Making a bootstrap see the offset charge of two capacitively coupled Josephson junctions

Superconducting islands 1 and 2 and the ground, 0, are joined by the junctions 1–0 and 1–2. A junction of the default area, 1, has capacitance C and Josephson energy 1, in units of e²/2C. A further capacitance 0.5C joins 2–0. H = 4(n − g)ᵀc⁻¹(n − g) + V, where c is the capacitance matrix in units of C, nⱼ = −i ∂/∂φⱼ counts Cooper pairs, with no cut-off, the offset charges are g = (0.5, 0.5), and
  V = −cos φ₁ − cos(φ₁ − φ₂).
Bound the ground energy E₀.

Bounds, including those on the charging energy, ε and the shift, are rounded outwards (lower ones down, upper ones up). Gaps and percentages come from the printed numbers.

Here c = [2, −1; −1, 1.5], so the charging energy at g = 0 is 3n₁² + 4n₁n₂ + 4n₂². With the offsets it is 3n₁² + 4n₁n₂ + 4n₂² − 5n₁ − 6n₂ + 2.75. With uⱼ = exp(iφⱼ), n − g has the same commutators as n, so squares alone can't prove more than the ground energy at g = 0. But charges are integers, which makes each of these products P nonnegative:
  n₁(n₁ − 1), n₂(n₂ − 1), (n₁ + n₂ − 1)(n₁ + n₂ − 2), (n₁ − n₂)(n₁ − n₂ − 1)

Subtracting
  0.2n₁(n₁ − 1) + 1.9n₂(n₂ − 1)
leaves the charging energy 2.8n₁² + 4n₁n₂ + 2.1n₂² − 4.8n₁ − 4.1n₂ + 2.75, which is at least 0.525 for all real n. Its offset can only raise the energy, so E₀ ≥ 0.525 + min ε, where ε is the local energy of any exp F under 2.8n₁² + 4n₁n₂ + 2.1n₂² + V. Take
  F = 0.25 cos φ₁ + 0.51 cos(φ₁ − φ₂)
  ∂₁F = −0.25 sin φ₁ − 0.51 sin(φ₁ − φ₂)
  ∂₂F = 0.51 sin(φ₁ − φ₂)
  ε = −0.204545 − 0.3 cos φ₁ − 0.102 cos φ₂ + 0.0875 cos 2φ₁ − 0.541 cos(φ₁ − φ₂) + 0.102 cos(2φ₁ − φ₂) + 0.117045 cos(2φ₁ − 2φ₂)
A sum of squares proves ε ≥ −0.91, so E₀ ≥ −0.385. With more harmonics,
  F = 0.29 cos φ₁ + 0.07 cos φ₂ − 0.01 cos 2φ₁ + 0.76 cos(φ₁ − φ₂) − 0.01 cos(2φ₁ − φ₂) − 0.04 cos(2φ₁ − 2φ₂)
  ε = −0.38651 − 0.16416 cos φ₁ − 0.0314 cos φ₂ + 0.00441 cos 2φ₁ + 0.05276 cos(φ₁ + φ₂) − 0.29144 cos(φ₁ − φ₂) + 0.003865 cos 2φ₂ − 0.01624 cos 3φ₁ − 0.0028 cos(2φ₁ + φ₂) + 0.12668 cos(2φ₁ − φ₂) + 0.02388 cos(φ₁ − 2φ₂) + 0.00056 cos 4φ₁ − 0.0226 cos(3φ₁ − φ₂) + 0.11725 cos(2φ₁ − 2φ₂) + 0.00072 cos(4φ₁ − φ₂) − 0.03148 cos(3φ₁ − 2φ₂) − 0.00056 cos(2φ₁ − 3φ₂) + 0.001545 cos(4φ₁ − 2φ₂) − 0.05472 cos(3φ₁ − 3φ₂) + 0.00136 cos(4φ₁ − 3φ₂) + 0.00288 cos(4φ₁ − 4φ₂)
Now ε ≥ −0.68, so E₀ ≥ −0.155. On the charge states (0, 0), (0, 1), (1, 0), (1, 1), (2, 0),
  H = [2.75, 0, −0.5, 0, 0; 0, 0.75, −0.5, −0.5, 0; −0.5, −0.5, 0.75, 0, −0.5; 0, −0.5, 0, 2.75, −0.5; 0, 0, −0.5, −0.5, 4.75],
and the vector (0.19, 0.95, 1, 0.2, 0.13) gives E₀ ≤ 0.116.

Level L imposes ⟨O†O⟩ ≥ 0 on products of up to L of V's exponentials, or up to L − 1 and one charge, and ⟨O†PO⟩ ≥ 0 on products of up to L − 1. The duals are checked exactly. The gap is the distance to the best upper bound, relative to the shift E₀(g) − E₀(0) ≈ 0.360.

L | free moments | lower bound without P | with P | gap | seconds
1 | 15 | −0.54 | −0.26 | 0.83 | 0.03
2 | 67 | −0.3267 | 0.0296 | 0.027 | 0.1
3 | 167 | −0.32042 | 0.03882 | 0.0011 | 2
4 | 315 | −0.320294 | 0.039183 | 8.1×10⁻⁵ | 22

A trial state with all |nⱼ| ≤ 15 gives E₀ ≤ 0.039212. At g = 0, the last bound without P and a similar trial state put E₀(0) in [−0.320294, −0.320291], so the shift lies in [0.359474, 0.359506]. At level 2 the heaviest term with P is about 1.5 O†PO, with P = n₂(n₂ − 1) and O ≈ 1 − 0.1u₁u₂⁻¹ − 0.1u₁⁻¹u₂, rounded to tenths and without any smaller terms.

kept at level 2 (selected cases) | lower bound | part of the full gain
no P | −0.3267 | 0%
only ⟨P⟩ ≥ 0 | −0.0683 | 72.5%
only single islands' P | 0.0296 | 100%
only P = n₁(n₁ − 1) | −0.1374 | 53.1%
only P = n₂(n₂ − 1) | 0.0086 | 94.1%
only P = (n₁ + n₂ − 1)(n₁ + n₂ − 2) | −0.3267 | 0%
everything | 0.0296 | 100%

The last optimum without P has ⟨n⟩ = g, and its least ⟨P⟩ is ⟨n₂(n₂ − 1)⟩ = −0.20, which no integer charge allows.

As the first offset varies, with the products P shifted to follow it:

g₁ | E₀, from level 2 and a trial state
0 | [0.269, 0.297]
0.1 | [0.231, 0.256]
0.2 | [0.154, 0.174]
0.3 | [0.085, 0.102]
0.4 | [0.042, 0.055]